The Neumann gap of a polyomino of 21 squares

· A B · · ·
· C D E F G
H I J K L ·
M N O P · ·
Q · R S · ·
· · · T U ·

With ∂ψ/∂n = 0 on the boundary of these 21 unit squares, the continuum −∇² has λ₁ = 0. Bound λ₂. Refine the bounds with high-order elements.

Bounds are rounded outwards (lower ones down, upper ones up). Widths come from the printed bounds.

Let m be the mean of ψ on a square. Over adjacent pairs, Σ(m − m′)² ≤ ∫|∇ψ|², and the variance within the squares is at most ∫|∇ψ|²/π². Adding the variances between and within them gives 1/λ₂ ≤ 1/a + 1/π², where a is the gap of the squares' graph Laplacian.

Dropping AC, CI, EK, FL, MN, NO, OP and RS leaves a tree. Join every pair of squares by its path. By Cauchy–Schwarz, 21/a is at most the largest total length of the paths through one link.

link | smaller side | sizes | each side's summed distances to it | total length
DJ | ABCDEFG | 7, 14 | 10, 32 | 7×14 + 14×10 + 7×32 = 462
JK | KLPSTU | 6, 15 | 11, 32 | 6×15 + 15×11 + 6×32 = 447
IJ | HIMNQ | 5, 16 | 7, 37 | 5×16 + 16×7 + 5×37 = 377
KP | PSTU | 4, 17 | 6, 48 | 4×17 + 17×6 + 4×48 = 362
PS | STU | 3, 18 | 3, 65 | 3×18 + 18×3 + 3×65 = 303
HI | HMQ | 3, 18 | 3, 54 | 3×18 + 18×3 + 3×54 = 270
DE | EFG | 3, 18 | 3, 50 | 3×18 + 18×3 + 3×50 = 258
ST | TU | 2, 19 | 1, 83 | 2×19 + 19×1 + 2×83 = 223
HM | MQ | 2, 19 | 1, 72 | 2×19 + 19×1 + 2×72 = 201
EF | FG | 2, 19 | 1, 68 | 2×19 + 19×1 + 2×68 = 193
BD | AB | 2, 19 | 1, 53 | 2×19 + 19×1 + 2×53 = 163
JO | OR | 2, 19 | 1, 46 | 2×19 + 19×1 + 2×46 = 149
TU | U | 1, 20 | 0, 102 | 20 + 102 = 122
MQ | Q | 1, 20 | 0, 91 | 20 + 91 = 111
FG | G | 1, 20 | 0, 87 | 20 + 87 = 107
AB | A | 1, 20 | 0, 72 | 20 + 72 = 92
OR | R | 1, 20 | 0, 65 | 20 + 65 = 85
IN | N | 1, 20 | 0, 59 | 20 + 59 = 79
KL | L | 1, 20 | 0, 57 | 20 + 57 = 77
CD | C | 1, 20 | 0, 55 | 20 + 55 = 75

So a ≥ 1/22 and λ₂ ≥ 0.0452. The full Laplacian has the diagonal (2, 2, 3, 4, 3, 3, 1, 2, 4, 4, 4, 2, 3, 3, 4, 3, 1, 2, 3, 2, 1). With 0.199 taken off it, the pivots are 1.80, 1.25, 2.00, 1.95, 2.29, 2.36, 0.378, 1.80, 2.39, 2.21, 2.22, −0.292, 2.30, 2.61, 4.33, 3.38, 0.248, 1.57, 1.81, 1.25, 0.00028. Only L's is negative, so a > 0.199 and λ₂ ≥ 0.195. From above, try a bilinear ψ with these corner values:

 · −8 −8 −8  ·  ·  ·
 · −7 −7 −7 −6 −7 −7
−4 −5 −5 −4 −5 −6 −7
−4 −3 −1  1 −1 −4  ·
−4 −3  4  7  9  ·  ·
−4 −4  9 14 19 24  ·
 ·  ·  · 21 22 23  ·

Summed from A to U, ∫|∇ψ|² = (6 + 6 + 24 + 40 + 28 + 12 + 4 + 10 + 64 + 136 + 136 + 82 + 6 + 184 + 220 + 400 + 4 + 316 + 516 + 220 + 76)/6 = 415, ∫ψ² = (2028 + 2028 + 1308 + 1210 + 1102 + 1302 + 1642 + 580 + 472 + 250 + 250 + 616 + 444 + 106 + 382 + 772 + 508 + 2758 + 5658 + 13102 + 17458)/36 = 4498/3 and ∫ψ = −1/2. Without its mean, ψ gives λ₂ ≤ 0.277. On triangles of diameter h, Crouzeix–Raviart elements with Liu's correction, and conforming linear ones, give these lower and upper bounds:

h | edges | lower | upper | width/upper | time
1 | 140 | 0.220 | 0.278 | 21% | 10 ms
1/2 | 532 | 0.234 | 0.257 | 8.9% | 30 ms
1/4 | 2072 | 0.2407 | 0.2493 | 3.4% | 60 ms
1/8 | 8176 | 0.2432 | 0.2466 | 1.4% | 0.5 s (also bounding λ₃ to λ₆)

The finest mesh also proves λ₃ ≥ ρ = 0.31. For a normalized trial state u of energy Λ < ρ and a field σ with div σ = −Λu and σ·n = 0 on the walls, let η² = ∫|σ − ∇u|². Lehmann–Goerisch gives 1/λ₂ ≤ 1/Λ + ρη²/(Λ²(ρ − Λ)).

degree | triangles | η² | lower | upper Λ | width/upper | time
2 | 84 | 0.0063 | 0.220 | 0.2493 | 12% | 30 ms
3 | 276, graded | 8.4×10⁻⁵ | 0.24450 | 0.244904 | 0.16% | 60 ms
4 | 468, graded | 2.3×10⁻⁶ | 0.244833 | 0.2448445 | 0.0047% | 0.2 s